Density-matrix bounds for the oxyallyl radical anion (C₃H₄O⁻) as it twists about C1–C2, (7e, 6o)

The model geometry is planar C2v, with these bond lengths in Å: C1–C2, C2–C3 1.44; C2–O 1.26; C1–H1, C3–H4 1.09; C1–H2, C3–H3 1.09. Angles: C3–C2–C1 113°, H1–C1–C2 120°, H2–C1–C2 122°. Dihedral: C3–C2–C1–H1 180°. From there the two halves turn rigidly about C1–C2, until the dihedral H1–C1–C2–C3 is θ = 180°, 160°, 140°, 125°, 110°, 100° and 90°. At each point H is the Coulomb Hamiltonian of 7 electrons in the 6 natural orbitals of a doublet CASSCF/6-31G solution, with 12 inner orbitals kept full. This finite model is defined by its integrals in double precision, and its lower bounds say nothing about the continuum.

Orbitals at 180° (main atomic weights):
1: π(C2–O); O 2p 72%, C2 2p 27%
2: σ(C1–C2); C1 2p 38%, C2 2p 34%
3: π(C–C); C1 2p 43%, C3 2p 25%, C2 2p 18%
4: nonbonding π; C3 2p 62%, C1 2p 37%
5: π*(C–C, C–O); C2 2p 53%, C1 2p 19%
6: σ*(C1–C2); C2 2p 27%, C1 2p 26%, C2 2s 22%

E(θ) is H's lowest doublet eigenvalue, in millihartree (mEh) from −190.613 hartree. The correlation energy will mean its depth below Φ, the high-spin determinant of these orbitals with most weight in that state. How do the lower bounds hold up along this path, and what do they prove about its shape?

Energy bounds are rounded outwards (lower ones down, upper ones up). The gaps and percentages that follow come from the printed numbers.

⟨H⟩ is linear in the one- and two-electron density matrices (the moments), so its minimum under conditions that every state obeys is a lower bound, here certified in interval arithmetic. The minimizing moments are called the optimum. With annihilators a, occupations n = a†a and their total N, ⟨B†B⟩ ≥ 0 for any linear combination B of monomials aa (D), a†a† (Q) or a†a (G). For aaa (T1) or a†aa (T2), the three-electron terms cancel in ⟨B†B + BB†⟩ ≥ 0. With S_z = S = 1/2, the sum rules are ⟨X(N↑ − 4)⟩ = ⟨X(N↓ − 3)⟩ = ⟨XS₊⟩ = 0 for X = 1 or a†a.

Full CI gives the trial state Ψ, which is numerically exact, so the gaps below are the lower bounds' own slack.
θ | natural occupations | weight of Φ | correlation energy | E ≤
180° | 1.99 1.98 1.93 1.00 0.08 0.02 | 0.93 | 63.7 | −63.559
160° | 1.99 1.98 1.92 1.00 0.08 0.02 | 0.93 | 64.3 | −58.859
140° | 1.99 1.98 1.92 1.00 0.09 0.02 | 0.92 | 61.2 | −46.916
125° | 1.99 1.98 1.94 1.00 0.07 0.02 | 0.94 | 49.9 | −38.051
110° | 1.98 1.98 1.95 1.00 0.06 0.02 | 0.96 | 44.8 | −32.815
100° | 1.98 1.98 1.95 1.00 0.06 0.02 | 0.96 | 44.1 | −31.057
90° | 1.99 1.98 1.95 1.00 0.06 0.02 | 0.96 | 43.9 | −30.470

Lower bounds, with each gap as a share of the correlation energy:
θ | DQ | DQG | DQG+T1 | DQG+T1+T2
180° | −163.1 (156%) | −66.82 (5.1%) | −64.275 (1.1%) | −63.663 (0.16%)
160° | −156.2 (151%) | −62.24 (5.3%) | −59.590 (1.1%) | −58.960 (0.16%)
140° | −134.9 (144%) | −50.49 (5.8%) | −47.665 (1.2%) | −46.996 (0.13%)
125° | −109.4 (143%) | −41.40 (6.7%) | −38.776 (1.5%) | −38.099 (0.096%)
110° | −85.2 (117%) | −35.69 (6.4%) | −33.485 (1.5%) | −32.841 (0.058%)
100° | −75.8 (101%) | −33.66 (5.9%) | −31.654 (1.4%) | −31.075 (0.041%)
90° | −72.7 (96%) | −32.96 (5.7%) | −31.002 (1.2%) | −30.484 (0.032%)
mean seconds | 0.7 | 1.1 | 1.9 | 12

Next is the DQG optimum, uncertified. An eigenvalue is the least value of a condition's mean square over B with coefficients of norm 1 (– if above −10⁻⁵).
θ | DQG gap | largest difference from Ψ's occupations | T1 eigenvalue | T2 eigenvalue | gap closed by T1
180° | 3.261 | 0.0038 | −0.0041 | −0.0062 | 78%
160° | 3.381 | 0.0038 | −0.0045 | −0.0067 | 78%
140° | 3.574 | 0.0042 | −0.0049 | −0.0074 | 79%
125° | 3.349 | 0.0059 | −0.0043 | −0.0062 | 78%
110° | 2.875 | 0.0058 | −0.0035 | −0.0048 | 77%
100° | 2.603 | 0.0051 | −0.0035 | −0.0049 | 77%
90° | 2.49 | 0.0047 | −0.0036 | −0.0054 | 79%

At 180°, Ψ has the leading weights |222100⟩ 0.929, |221110⟩ 0.041, |220120⟩ 0.011 (digits are occupations of that point's natural orbitals, in order). The DQG optimum violates T1, for example on orbitals 1 [π(C2–O)], 3 [π(C–C)] and 5 [π*(C–C, C–O)]. For B = a₅↓a₃↓a₁↑ (braces are anticommutators), {B†, B} = n₁↑n₃↓n₅↓ + (1−n₁↑)(1−n₃↓)(1−n₅↓) = 1 − n₁↑ − n₃↓ − n₅↓ + n₁↑n₃↓ + n₁↑n₅↓ + n₃↓n₅↓ has the mean 0.0007 in Ψ, but −0.0014 in that optimum. Alone, this inequality gives E ≥ −66.77, closing 1.5% of the gap.

That optimum also violates T2, for example on orbitals 1 [π(C2–O)] and 6 [σ*(C1–C2)]. For B = a†₁↑a₆↑a₁↓, {B†, B} = (1−n₁↑)n₁↓n₆↑ + n₁↑(1−n₁↓)(1−n₆↑) = n₁↑ − n₁↑n₁↓ − n₁↑n₆↑ + n₁↓n₆↑ has the mean 0.0004 in Ψ, but −0.0014 in that optimum. Alone, this inequality gives E ≥ −66.79, closing 0.9% of the gap.

At 140°, where the DQG gap is largest in mEh, Ψ has the leading weights |222100⟩ 0.924, |221110⟩ 0.043, |220120⟩ 0.013. The DQG optimum violates T1, for example on orbitals 1 [π(C2–O)], 3 [π(C–C)] and 5 [π*(C–C, C–O)]. For B = a₅↓a₃↓a₁↑, {B†, B} = n₁↑n₃↓n₅↓ + (1−n₁↑)(1−n₃↓)(1−n₅↓) = 1 − n₁↑ − n₃↓ − n₅↓ + n₁↑n₃↓ + n₁↑n₅↓ + n₃↓n₅↓ has the mean 0.0006 in Ψ, but −0.0016 in that optimum. Alone, this inequality gives E ≥ −50.42, closing 2.0% of the gap.

That optimum also violates T2, for example on orbitals 1 [π(C2–O)] and 6 [σ*(C1–C2)]. For B = a†₁↑a₆↑a₁↓, {B†, B} = (1−n₁↑)n₁↓n₆↑ + n₁↑(1−n₁↓)(1−n₆↑) = n₁↑ − n₁↑n₁↓ − n₁↑n₆↑ + n₁↓n₆↑ has the mean 0.0004 in Ψ, but −0.0017 in that optimum. Alone, this inequality gives E ≥ −50.46, closing 0.8% of the gap.

At 90°, Ψ has the leading weights |222100⟩ 0.961, |220120⟩ 0.023, |022120⟩ 0.0067. The DQG optimum violates T2, for example on orbitals 3 [nonbonding], 4 [C1 2p] and 5 [π*(C2–C3, C2–O)]. Take B₁ = a†₃↑a₅↓a₄↓ and B₂ = a†₅↑a₄↓a₃↓.
rounded mean of | Ψ | DQG
{B₁†, B₁} = (1−n₃↑)n₄↓n₅↓ + n₃↑(1−n₄↓)(1−n₅↓) = n₃↑ − n₃↑n₄↓ − n₃↑n₅↓ + n₄↓n₅↓ | 0.968 | 0.970
{B₂†, B₂} = n₃↓n₄↓(1−n₅↑) + (1−n₃↓)(1−n₄↓)n₅↑ | 0.024 | 0.020
{B₁†, B₂} = [n₄↓ + (1−n₄↓)]a†₅↑a†₅↓a₃↓a₃↑ = a†₅↑a†₅↓a₃↓a₃↑ | −0.149 | −0.151
In the last column the cross term's size exceeds the Cauchy–Schwarz limit √(0.970×0.020) = 0.139. For B = B₁ + 6B₂, ⟨B†B + BB†⟩ = 0.970 + 36×0.020 − 12×0.151 = −0.122, against 0.044 in Ψ. Alone, this 2×2 block, the better of two tried, gives E ≥ −32.82, closing 5.6% of the gap.

One point's lower bound and another's upper bound enclose E(90°) − E(180°), which the trial energies put at 33.089.
conditions | at least | at most | width over that
DQG | −32.96 − (−63.559) = 30.599 | −30.470 − (−66.82) = 36.35 | 17%
DQG+T1 | −31.002 − (−63.559) = 32.557 | −30.470 − (−64.275) = 33.805 | 3.8%
DQG+T1+T2 | −30.484 − (−63.559) = 33.075 | −30.470 − (−63.663) = 33.193 | 0.36%
DQG proves that 180° is the lowest of these points in this orbital space, whereas DQ cannot rule out 160°, 140°, 125°, 110°, 100° or 90°.